Carrying a lower bound's operators from one geometry to the next: 6 electrons in 6 orbitals of the molecule CCCS[SiH3] with its C3–S–Si–H13 dihedral at 90°

The molecule C₃H₁₀SSi (SMILES CCCS[SiH3], with its heavy atoms numbered from the left), turned about its S–Si bond so that the dihedral C3–S–Si–H13 is 90° (from 41°). Bond lengths in Å: C3–S 1.83; S–Si 2.14; Si–H13 1.46. We keep 6 electrons in 6 localized RHF/6-31G orbitals, and freeze the other 52. Filled in the mean field: 1 = σ(C3–S), 2 = σ(S–Si), 3 = σ(Si–H13). Empty: 4 = σ*(S–Si), 5 = σ*(C3–S), 6 = σ*(Si–H13).

Let a_p and b_p remove an up and a down electron from orbital p, and E_pq = a_p†a_q + b_p†b_q. Then H = Σ h_pq E_pq + ½ Σ (pq|rs) (E_pq E_rs − δ_qr E_ps) is defined by these rounded integrals, with h_pq = h_qp and (pq|rs) = (qp|rs) = (rs|pq). Any others are set to zero. That can drop small repulsion integrals, apart from their mean field, which we add to h. With that and the rounding, this H is only a model of the active space. Energies are in millihartree.
h11 = −2268, h22 = −2397, h33 = −2016, h44 = −1597, h55 = −1539, h66 = −1388, h12 = −160, h13 = 12, h14 = −45, h15 = 123, h16 = 17, h23 = −83, h24 = −88, h25 = 60, h26 = −29, h34 = 85, h36 = −21, h45 = 33, h46 = 93, h56 = −6
(11|11) = 569, (11|22) = 351, (11|33) = 175, (11|44) = 283, (11|55) = 512, (11|66) = 188, (22|22) = 530, (22|33) = 264, (22|44) = 397, (22|55) = 334, (22|66) = 282, (33|33) = 570, (33|44) = 288, (33|55) = 170, (33|66) = 496, (44|44) = 357, (44|55) = 272, (44|66) = 296, (55|55) = 511, (55|66) = 182, (66|66) = 472
(12|12) = 21, (14|14) = 11, (15|15) = 131, (23|23) = 7, (24|24) = 82, (25|25) = 17, (26|26) = 12, (34|34) = 18, (36|36) = 123, (45|45) = 10, (46|46) = 20
(11|12) = 33, (11|14) = −7, (11|15) = 31, (11|24) = 74, (11|25) = −25, (11|26) = −9, (11|34) = −17, (11|36) = 17, (11|45) = −6, (11|46) = −19, (22|12) = 14, (22|13) = −4, (22|14) = 16, (22|15) = −71, (22|16) = −3, (22|23) = 13, (22|24) = 47, (22|25) = −11, (22|26) = −3, (22|34) = −28, (22|36) = 40, (22|45) = −5, (22|46) = −27, (33|12) = −3, (33|14) = 14, (33|15) = −15, (33|16) = −6, (33|23) = 4, (33|24) = −53, (33|26) = 30, (33|34) = −3, (33|36) = −87, (33|45) = −3, (33|46) = −6, (33|56) = 3, (44|14) = 10, (44|15) = −51, (44|23) = 7, (44|24) = 5, (44|34) = −10, (44|36) = 40, (44|46) = −9, (55|12) = 20, (55|14) = −9, (55|15) = 56, (55|24) = 70, (55|25) = −16, (55|26) = −9, (55|34) = −16, (55|36) = 16, (55|45) = −3, (55|46) = −18, (66|14) = 14, (66|15) = −19, (66|16) = −4, (66|23) = 3, (66|24) = −50, (66|26) = 22, (66|34) = −3, (66|36) = −75, (66|45) = −3, (66|46) = −3
(12|14) = 10, (12|24) = 10, (12|25) = −17, (12|45) = −11, (14|15) = −3, (14|24) = −7, (14|25) = −9, (14|36) = 3, (14|45) = −9, (15|24) = −28, (15|25) = −3, (15|26) = 4, (15|34) = 4, (15|36) = −4, (15|45) = −7, (15|46) = 6, (23|24) = −6, (23|26) = 7, (23|34) = −10, (23|36) = 10, (23|46) = −9, (24|25) = −4, (24|26) = −12, (24|34) = −3, (24|36) = −12, (24|45) = 3, (24|46) = −7, (25|45) = 11, (26|34) = −8, (26|36) = −6, (26|46) = −10, (34|46) = 16

E₀ is the lowest energy of this finite-basis H for 6 electrons with total spin 0. ⟨H⟩ is linear in the moments γ_pq = ⟨E_pq⟩ and Γ(pq|rs) = ⟨E_pq E_rs⟩ − δ_qr γ_ps, the spin-free one- and two-electron reduced density matrices (RDMs). As H is real, we can take the state to be real, with γ_pq = γ_qp and Γ(pq|rs) = Γ(rs|pq) = Γ(qp|sr). Minimizing ⟨H⟩ over all values of the moments that meet a chosen set of necessary conditions is a semidefinite program, and gives a lower bound (the variational 2-RDM method, or bootstrap).

Our operators are the excitations E_pq, the triplet excitations M_pq = √6 b_p†a_q, the singlet pairs S_pq = b_q a_p + b_p a_q, the triplet pairs T_pq = √6 a_q a_p, the hole pairs S† and T†, and c_p = √2 a_p and c†. The square roots only clear fractions. Averaging a state over all directions of its spin leaves γ and Γ unchanged, so we always do so, for trial states too. Then γ and Γ determine the averages of our operators' products. Normal ordering gives
⟨E_pq†E_rs⟩ = δ_pr γ_qs + Γ(qp|rs)
⟨M_pq†M_rs⟩ = 3δ_pr γ_qs − Γ(qp|rs) − 2Γ(qs|rp)
⟨S_pq†S_rs⟩ = Γ(pr|qs) + Γ(ps|qr)
For holes, add 2δ_pq w_rs + 2δ_rs w_pq − δ_ps w_rq − δ_rq w_ps to each Γ(pq|rs), where w = δ − γ.

The N-representability conditions that we impose are:
- Sum rules, two for the number of electrons and one for the total spin: Σ γ_pp = 6, Σ_r Γ(pq|rr) = 5γ_pq and Σ_r Γ(pr|rq) = −γ_pq.
- Box bounds: 0 ≤ γ_pp ≤ 2, 0 ≤ Γ(pp|qq) ≤ 4, and any other γ is within ±1 and Γ within ±2.
- ⟨A†A⟩ ≥ 0 for each single operator A above.
- The square O†O has ⟨O†O⟩ ≥ 0 for every real combination O of the operators in a chosen basis, so that their moment matrix ⟨A†B⟩ is positive semidefinite. It has a block for each type of operator, and the constant 1 counts as type E. Complete blocks give the P (S, T), Q (S†, T†) and G (E, M) conditions.

This H is small enough to diagonalize, so we do that first. To make a trial state, we take the main kets of the exact lowest state, and optimize and round their amplitudes. This trial state, which we don't normalize, gives an upper bound. In its kets, pq creates the singlet pair a_p†b_q† + a_q†b_p†, and pp creates a_p†b_p†.
ψ = 200|11 22 33⟩ − 20|22 33 55⟩ − 19|11 22 66⟩ − 14|11 33 44⟩ − 2|11 22 44⟩ − 2|11 23 46⟩ − 2|11 23 66⟩ + 2|11 33 46⟩ − 2|11 33 55⟩ − 2|12 33 44⟩ − 2|12 33 45⟩ − 2|12 33 55⟩ + 2|15 24 33⟩ − 2|22 33 44⟩ + 2|22 55 66⟩ − |11 23 44⟩ − |11 33 66⟩ + |11 44 66⟩ + |33 44 55⟩
Its energy is U ≈ −8622.196, and its correlation energy, counted from its first ket, is 33. The orbitals hold 1.98, 1.99, 1.98, 0.01, 0.02 and 0.02 electrons. By the gap we mean U minus the lower bound, and by a gain or loss a rise or fall of the lower bound. We also solve with complete blocks beforehand, and use that bound and E₀ to judge our progress and decide when to stop.

We start from 61 operators, and add 8 by a quick search that, after each solve, takes the candidate with the highest estimated gain per operator. That gives this basis:
Complete blocks: c, c†
Block E: 1, E11, E14, E15, E21, E22, E24, E25, E33, E34, E36, E42, E44, E46, E51, E55, E63, E66
Block M: M11, M15, M22, M23, M24, M26, M33, M36, M42, M44, M51, M54, M55, M63, M66
Block S: S11, S15, S22, S24, S33, S36, S44, S55, S66
Block S†: S11†, S15†, S22†, S24†, S33†, S36†, S44†, S55†, S66†
Block T: T15, T24, T36
Block T†: T15†, T24†, T36†
The bound is then −8877.5.

At each step we look for single operators or small groups that would rule out the current minimizer, and shortlist them, mainly by cheap estimates that use ψ. We try each candidate by solving again, and keep the one that raises the bound most per operator. Those that we show or work through are picked afterwards: the winner, and a sample that favours large gains and violations. Choices are made before rounding, and ties or very near ties are broken arbitrarily. Gains, losses and computed bounds follow from the rounded gaps, so a very small gain or loss shows as zero. Moments, matrix entries, weights and other diagnostics are each rounded from unrounded values, so they can disagree in the last digits, or show as zero when small. Numbers are computed in floating point unless they are called proved. Proved bounds are rounded outwards, and the windows between them come from the printed numbers, as do percentages. By the minimizer we mean the optimal moments, taken near their analytic centre if they aren't unique.

In tables, O combines the new operators, and perhaps some already in the basis, so that its square has a negative average at the minimizer.

Steps 1 to 19, showing only what we keep:
step | gap | add | O | ⟨O†O⟩ | in ψ | gain
1 | 255.3 | E26 | E15 + E26 | −3.9 | 0.02 | 129.4
2 | 125.9 | E16 | E16 − E66 | −3.9 | 0.04 | 51.6
3 | 74.3 | E31 | E31 + E34 | −3.3 | 0.02 | 32.4
4 | 41.9 | E65 | E65 + 0.8 E33 − 0.6 E22 | −3.6 | 0.21 | 12.2
5 | 29.70 | E12 | E12 + 0.9 E24 | −0.32 | 0.032 | 8.27
6 | 21.43 | M32 | M32 + 0.9 M24 | −0.64 | 0.079 | 5.47
7 | 15.96 | E45 | E24 + E45 | −0.33 | 0.034 | 3.37
8 | 12.59 | E64 | E15 + E64 | −0.21 | 0.034 | 1.81
9 | 10.78 | E62 | E24 + 0.6 E34 + 0.1 E42 − 0.1 E62 | −0.010 | 0.018 | 1.87
10 | 8.91 | E41 | E36 − 0.9 E24 + 0.1 E41 − 0.1 E42 + 0.1 E63 | −0.010 | 0.019 | 0.93
11 | 7.98 | E43 | E15 − 0.6 E26 + 0.1 E43 + 0.1 E51 | −0.011 | 0.019 | 0.99
12 | 6.99 | E52 | E25 − 0.9 E16 − 0.7 E24 − 0.1 E42 + 0.1 E52 | −0.011 | 0.022 | 0.57
13 | 6.42 | M62 | M24 + 0.3 M36 − 0.07 M42 + 0.05 M62 | −0.011 | 0.012 | 0.42
14 | 6.00 | E13 | E13 − 0.8 E14 + 0.5 E11 − 0.44 E33 | −0.051 | 0.053 | 0.29
15 | 5.71 | T26†, T34† | T24† + 0.7 T34† − 0.6 T26† | −0.050 | 0.024 | 0.52
16 | 5.19 | M25 | M33 + 0.9 M25 | −0.080 | 0.0049 | 0.15
17 | 5.04 | T14 | T15 − T24 + 0.6 T14 | −0.019 | 0.011 | 0.16
18 | 4.88 | E23 | E23 + E25 | −0.12 | 0.013 | 0.28
19 | 4.60 | E32 | E14 − 0.8 E32 | −0.048 | 0.013 | 0.55

With 20 operators added, the gap is 4.05. We stop here, and accept this gap against the 1.964 that complete blocks would leave. We try removing each operator in turn, and drop 22 that add little. We keep these, with a gap of 4.24:
Block E: all but E22, E35, E53, E54, E56 and E61
Block M: M11, M15, M22, M23, M24, M25, M32, M36, M42, M44, M51, M54, M55, M62, M63
Block S: S11, S22, S24, S33, S36, S44, S55, S66
Block S†: S11†, S15†, S22†, S33†, S44†, S55†, S66†
Block T: T14, T15, T24
Block T†: T24†, T26†, T36†

The dual solution is a certificate: it writes ⟨H⟩ as the bound plus nonnegative terms, such as weighted squares. A term's slack is its value in ψ, so the slacks add up to the gap and show where the bound, or ψ, falls short. In a tight certificate, an operator's square can therefore have a large weight only if the operator nearly annihilates ψ. A certificate's split into squares isn't unique, so squares that we quote in different places can come from different splits.

The sum-of-squares certificate for the conditions that we chose, rounded to rational numbers and verified in exact arithmetic, proves E₀ ≥ −8626.44. These are some of its main squares:
weight | operator | slack
354 | E15 + 0.13 E33 + 0.12 E66 − 0.47 + … | 0.32
264 | E11 + 0.95 E55 + 0.35 E21 − 2.17 + … | 0.42
253 | E24 − 0.34 E33 − 0.34 E66 + 0.7 + … | 0.45
220 | E33 + 0.97 E66 − 0.3 E36 − 2 + … | 0.30
The sum E33 + E66 counts the electrons in σ(Si–H13) and σ*(Si–H13) together, and that number fluctuates much less than its parts: its variance is 0.00093 in ψ, against 0.036 for E33 alone.
The sum E11 + E55 counts the electrons in σ(C3–S) and σ*(C3–S) together, and that number fluctuates much less than its parts: its variance is 0.0012 in ψ, against 0.041 for E11 alone.
Since E24 takes an electron from the nearly empty σ*(S–Si), it nearly annihilates ψ, and its square averages to only 0.012 there.

With the trial state, we have proved −8626.44 ≤ E₀ ≤ −8622.19, a window of 4.25, or 13% of ψ's correlation energy. Our earlier diagonalization gave E₀ ≈ −8622.70, so the lower bound is off by 3.74 and the upper by 0.51.

The next geometry: 6 electrons in 6 orbitals of the molecule CCCS[SiH3] with its C3–S–Si–H13 dihedral at 150°. We number each geometry's orbitals to match the last as well as we can, by their names, integrals and mean-field density, and carry each operator over by those numbers. H now has these integrals:
h11 = −2249, h22 = −2395, h33 = −1995, h44 = −1599, h55 = −1529, h66 = −1379, h12 = −145, h13 = 39, h14 = −47, h15 = 137, h16 = 1, h23 = −82, h24 = −89, h25 = 47, h26 = −17, h34 = 76, h35 = −14, h36 = −29, h45 = 35, h46 = 81, h56 = −43
(11|11) = 568, (11|22) = 351, (11|33) = 165, (11|44) = 283, (11|55) = 512, (11|66) = 183, (22|22) = 530, (22|33) = 263, (22|44) = 397, (22|55) = 334, (22|66) = 280, (33|33) = 569, (33|44) = 288, (33|55) = 164, (33|66) = 501, (44|44) = 357, (44|55) = 272, (44|66) = 296, (55|55) = 510, (55|66) = 179, (66|66) = 482
(12|12) = 21, (14|14) = 11, (15|15) = 131, (23|23) = 7, (24|24) = 83, (25|25) = 17, (26|26) = 12, (34|34) = 18, (36|36) = 125, (45|45) = 10, (46|46) = 20
(11|12) = 33, (11|14) = −6, (11|15) = 31, (11|16) = 20, (11|24) = 74, (11|25) = −25, (11|26) = −13, (11|34) = −14, (11|35) = 9, (11|36) = 20, (11|45) = −6, (11|46) = −14, (22|12) = 14, (22|13) = −9, (22|14) = 16, (22|15) = −71, (22|23) = 12, (22|24) = 47, (22|25) = −11, (22|26) = −5, (22|34) = −27, (22|35) = 5, (22|36) = 41, (22|45) = −5, (22|46) = −26, (33|12) = −10, (33|14) = 15, (33|15) = −22, (33|16) = −16, (33|23) = 5, (33|24) = −52, (33|25) = 6, (33|26) = 29, (33|35) = −14, (33|36) = −87, (33|46) = −7, (33|56) = 5, (44|13) = −5, (44|14) = 10, (44|15) = −50, (44|23) = 7, (44|24) = 5, (44|34) = −10, (44|36) = 40, (44|46) = −9, (55|12) = 20, (55|14) = −9, (55|15) = 56, (55|16) = 18, (55|24) = 70, (55|25) = −15, (55|26) = −11, (55|34) = −14, (55|35) = 10, (55|36) = 18, (55|46) = −15, (66|12) = −6, (66|14) = 15, (66|15) = −20, (66|16) = −15, (66|24) = −51, (66|26) = 21, (66|35) = −11, (66|36) = −78, (66|56) = 5
(12|14) = 10, (12|24) = 9, (12|25) = −17, (12|26) = −6, (12|45) = −11, (13|36) = −6, (14|24) = −7, (14|25) = −9, (14|45) = −9, (15|24) = −28, (15|34) = 6, (15|45) = −7, (15|46) = 7, (15|56) = 8, (16|24) = 8, (23|24) = −6, (23|26) = 7, (23|34) = −9, (23|36) = 10, (23|46) = −9, (24|26) = −10, (24|36) = −12, (24|46) = −8, (25|45) = 11, (26|34) = −8, (26|36) = −6, (26|46) = −11, (34|46) = 16, (36|56) = −5

As before, we first diagonalize H, solve with complete blocks, and make a trial state:
ψ = 500|11 22 33⟩ − 49|11 22 66⟩ − 49|22 33 55⟩ − 34|11 33 44⟩ − 6|12 33 44⟩ − 5|11 22 44⟩ − 5|11 33 55⟩ − 5|12 33 45⟩ + 5|22 55 66⟩ − 4|11 23 46⟩ − 4|11 23 66⟩ + 4|11 33 46⟩ − 4|12 33 55⟩ + 4|15 24 33⟩ − 4|22 33 44⟩ + 4|33 44 55⟩ − 3|11 24 33⟩ − 3|11 33 66⟩ + 3|11 44 66⟩ − 2|15 22 34⟩ − 2|16 24 33⟩
Its energy is U ≈ −8584.859, and its correlation energy, counted from its first ket, is 34. The orbitals hold 1.98, 1.99, 1.98, 0.01, 0.02 and 0.02 electrons.

With the same 67 operators, the bound is −8781.5 and the gap is 196.6. This is what removing some of them would lose, for the last H and for this one:
operator | loss before | loss now
E16 | 52.3 | 339
E33 | 145.8 | 261
E46 | 2.56 | 2.3
E66 | 106.2 | 186
M36 | 0.85 | 0.6
M42 | 1.95 | 2.0
M55 | 0.81 | 0.6
S24 | 0.25 | 0.4
S33 | 0.40 | 2.2
S66† | 0.58 | 0.2

Step 1. The gap is 196.6. We try 29 candidates, and show 9.
Slack in each block or other part of the certificate, leaving out any that rounds to zero: box bounds 176, E 18, M 2, S† 1.
(a) The minimizer has Γ(11|35) = −2 (0.00 in ψ; coefficient 18 in ⟨H⟩, counting every term with this moment), Γ(33|35) = 2 (0.00 in ψ; coefficient −28 in ⟨H⟩), γ11 = 1.96, γ33 = 1.97, Γ(11|11) = 1.96, Γ(11|33) = 3.88, Γ(33|33) = 1.97 and Γ(35|53) = −0.05. For O = E11 − E33 + E53,
⟨O†O⟩ = [γ11 + Γ(11|11)] + [γ33 + Γ(33|33)] + [γ33 + Γ(35|53)] − 2Γ(11|33) + 2Γ(11|35) − 2Γ(33|35) = 3.92 + 3.94 + 1.92 − 7.76 − 4.00 − 4.00 = −5.98, against 2.0 in ψ.
Adding E53 would constrain Γ(33|35), Γ(35|66), Γ(35|55) and Γ(11|35), whose box-bound terms have slack 55 + 44 + 41 + 36 = 176. It gains 165.0.
(b) The minimizer has Γ(35|66) = 2 (0.00 in ψ; coefficient −22 in ⟨H⟩), γ55 = 0.05, γ66 = 0.02 and Γ(66|66) = 0.02. For O = E35 − E66,
⟨O†O⟩ = [γ55 + Γ(35|53)] + [γ66 + Γ(66|66)] − 2Γ(35|66) = 0.00 + 0.04 − 4.00 = −3.96, against 0.04 in ψ.
Adding E35 would constrain Γ(33|35), Γ(35|66), Γ(35|55) and Γ(11|35), whose box-bound terms have slack 55 + 44 + 41 + 36 = 176. It gains 187.3.
(c) The minimizer has Γ(35|55) = −2 (0.00 in ψ; coefficient 20 in ⟨H⟩), Γ(33|55) = 0.07 and Γ(55|55) = 0.04. For O = M35 − M55,
⟨O†O⟩ = [3γ55 − 2Γ(33|55) − Γ(35|53)] + [3γ55 − 3Γ(55|55)] + 6Γ(35|55) = 0.06 + 0.03 − 12.00 = −11.91, against less than 0.1 in ψ.
Adding M35 would constrain Γ(35|55) and Γ(11|35), whose box-bound terms have slack 41 + 36 = 77. It gains 167.8.
Gains from other candidates: M33, M35 and M53 → 182.2; M53 → 128.0; S35 → 103.1; S56 → 53.0; S35† → 93.1; T16 → 11.4.
We keep E35, which moves an electron from σ*(C3–S) to σ(Si–H13). Since E35 puts an electron into the nearly full σ(Si–H13), it nearly annihilates ψ, and its square averages to only 0.0002 there. The new certificate has E35 in the square of E35 − 0.99 E33 + 0.42 E55 + 1.48 + …, with weight 17, and its cross terms with E35 supply 14 of the coefficient 20 of Γ(35|55) in ⟨H⟩.

Step 2. The gap is 9.25. We try 29 candidates, and show 9.
Terms with most slack, taking at most one from each block: the square of E65 + 0.69 E15 + 0.22 E11 − 0.56 + … with weight 61 has 2.9.
(a) The minimizer has Γ(15|65) = −0.16 (0.00 in ψ; coefficient 16 in ⟨H⟩). For A = S11†, B = S16† and C = S55†,
⟨A†A⟩ = 4 − 4γ11 + 2Γ(11|11) = 0.06
⟨A†B⟩ = −2γ16 + 2Γ(11|16) = −0.016, ⟨B†B⟩ = 2 − γ11 − γ66 + Γ(11|66) + Γ(16|61) = 0.03
⟨A†C⟩ = 2Γ(15|15) = −0.46, ⟨B†C⟩ = 2Γ(15|65) = −0.33, ⟨C†C⟩ = 4 − 4γ55 + 2Γ(55|55) = 3.93
So O = A + B + 0.2C has ⟨O†O⟩ = −0.10, against 0.062 in ψ.
Adding S16† gains 0.70.
(b) The minimizer has Γ(15|65) = −0.16 (0.00 in ψ; coefficient 16 in ⟨H⟩), Γ(11|66) = 0.03, Γ(16|61) = 0.00 and Γ(55|55) = 0.03. For O = S16 + 0.9 S55,
⟨O†O⟩ = [Γ(11|66) + Γ(16|61)] + 1.62Γ(55|55) + 3.6Γ(15|65) = 0.03 + 0.05 − 0.58 = −0.50, against 0.051 in ψ.
Adding S16 gains 1.32.
(c) The minimizer has γ55 = 0.03, γ66 = 0.02, Γ(15|51) = 0.00 and Γ(56|65) = −0.01. For O = E56 + 0.9 E15,
⟨O†O⟩ = [γ66 + Γ(56|65)] + 0.81[γ55 + Γ(15|51)] + 1.8Γ(15|65) = 0.01 + 0.02 − 0.29 = −0.26, against 0.036 in ψ.
Adding E56 gains 2.59.
Gains from other candidates: E54 → 0.85; M33 → 0.33; M35 → 0.66; M53 → 0.21; M56 → 1.78; T34 and T45 → 0.41.
We keep E56, which moves an electron from σ*(Si–H13) to σ*(C3–S). The new certificate has E56 in the square of E33 + 0.95 E66 + 0.55 E56 + 0.26 E15 − 1.93 + …, with weight 48, and its cross terms with E56 supply 14 of the coefficient 16 of Γ(15|65) in ⟨H⟩.

Step 3. The gap is 6.66. We try 29 candidates, and show 9.
(a) The minimizer has Γ(35|66) = −0.024 (0.000 in ψ; coefficient −22 in ⟨H⟩) and Γ(55|66) = 0.04 (0.00 in ψ). For A = M36, B = M56 and C = M63,
⟨A†A⟩ = 3γ66 − 2Γ(33|66) − Γ(36|63) = 0.072
⟨A†B⟩ = −2Γ(35|66) − Γ(36|65) = 0.048, ⟨B†B⟩ = 3γ66 − 2Γ(55|66) − Γ(56|65) = 0.02
⟨A†C⟩ = −3Γ(36|36) = 0.64, ⟨B†C⟩ = −3Γ(36|56) = −0.01, ⟨C†C⟩ = 3γ33 − 2Γ(33|66) − Γ(36|63) = 5.92
So O = A − 0.9B − 0.1C has ⟨O†O⟩ = −0.069, against 0.048 in ψ.
Adding M56 gains 0.20.
(b) The minimizer has Γ(16|24) = −0.211 (−0.02 in ψ; coefficient 16 in ⟨H⟩), γ11 = 1.97, γ22 = 1.98, γ44 = 0.016, Γ(16|42) = 0.02, Γ(16|61) = 0.00, Γ(24|24) = −0.150 and Γ(24|42) = 0.000. For O = E24 + 0.1 E42 + 0.1 E61,
⟨O†O⟩ = [γ44 + Γ(24|42)] + 0.01[γ22 + Γ(24|42)] + 0.01[γ11 + Γ(16|61)] + 0.2Γ(24|24) + 0.2Γ(16|24) + 0.02Γ(16|42) = 0.0160 + 0.0198 + 0.0197 − 0.0300 − 0.0422 + 0.0004 = −0.0163, against 0.021 in ψ.
Adding E61 gains 2.03.
Gains from other candidates: M14 → 0.36; M16 → 0.16; M21 → 0.09; M64 → 0.10; S35 → 0.12; S35† → 0.16; T13†, T15† and T25† → 0.20.
We keep E61, which moves an electron from σ(C3–S) to σ*(Si–H13).

With 3 operators added, the gap is 4.63. We stop here, and accept this gap against the 2.222 that complete blocks would leave. We try removing each operator in turn, but drop none.

The sum-of-squares certificate for the conditions that we chose, rounded to rational numbers and verified in exact arithmetic, proves E₀ ≥ −8589.50. These are some of its main squares:
weight | operator | slack
338 | E15 + 0.14 E11 + 0.13 E55 − 0.53 + … | 0.23
280 | E33 + 0.97 E66 − 0.24 E24 − 2.27 + … | 0.54
252 | E11 + 0.96 E55 + 0.34 E21 − 2 + … | 0.36
52 | M15 + 0.4 M44 + 0.3 M22 − 0.27 M36 + … | 0.10
The sum E11 + E55 counts the electrons in σ(C3–S) and σ*(C3–S) together, and that number fluctuates much less than its parts: its variance is 0.0011 in ψ, against 0.039 for E11 alone.

With the trial state, we have proved −8589.50 ≤ E₀ ≤ −8584.85, a window of 4.65, or 14% of ψ's correlation energy. Our earlier diagonalization gave E₀ ≈ −8585.14, so the lower bound is off by 4.36 and the upper by 0.29.

Here is a summary, with the gap that each H has if we give it the final basis, or complete blocks:
C3–S–Si–H13 in degrees | gap at first | added | dropped | kept | gap then | with the final basis | with complete blocks
90 | 255.3 | 20 | 22 | 67 | 4.24 | 4.09 | 1.964
150 | 196.6 | 3 | 0 | 70 | 4.63 | 4.63 | 2.222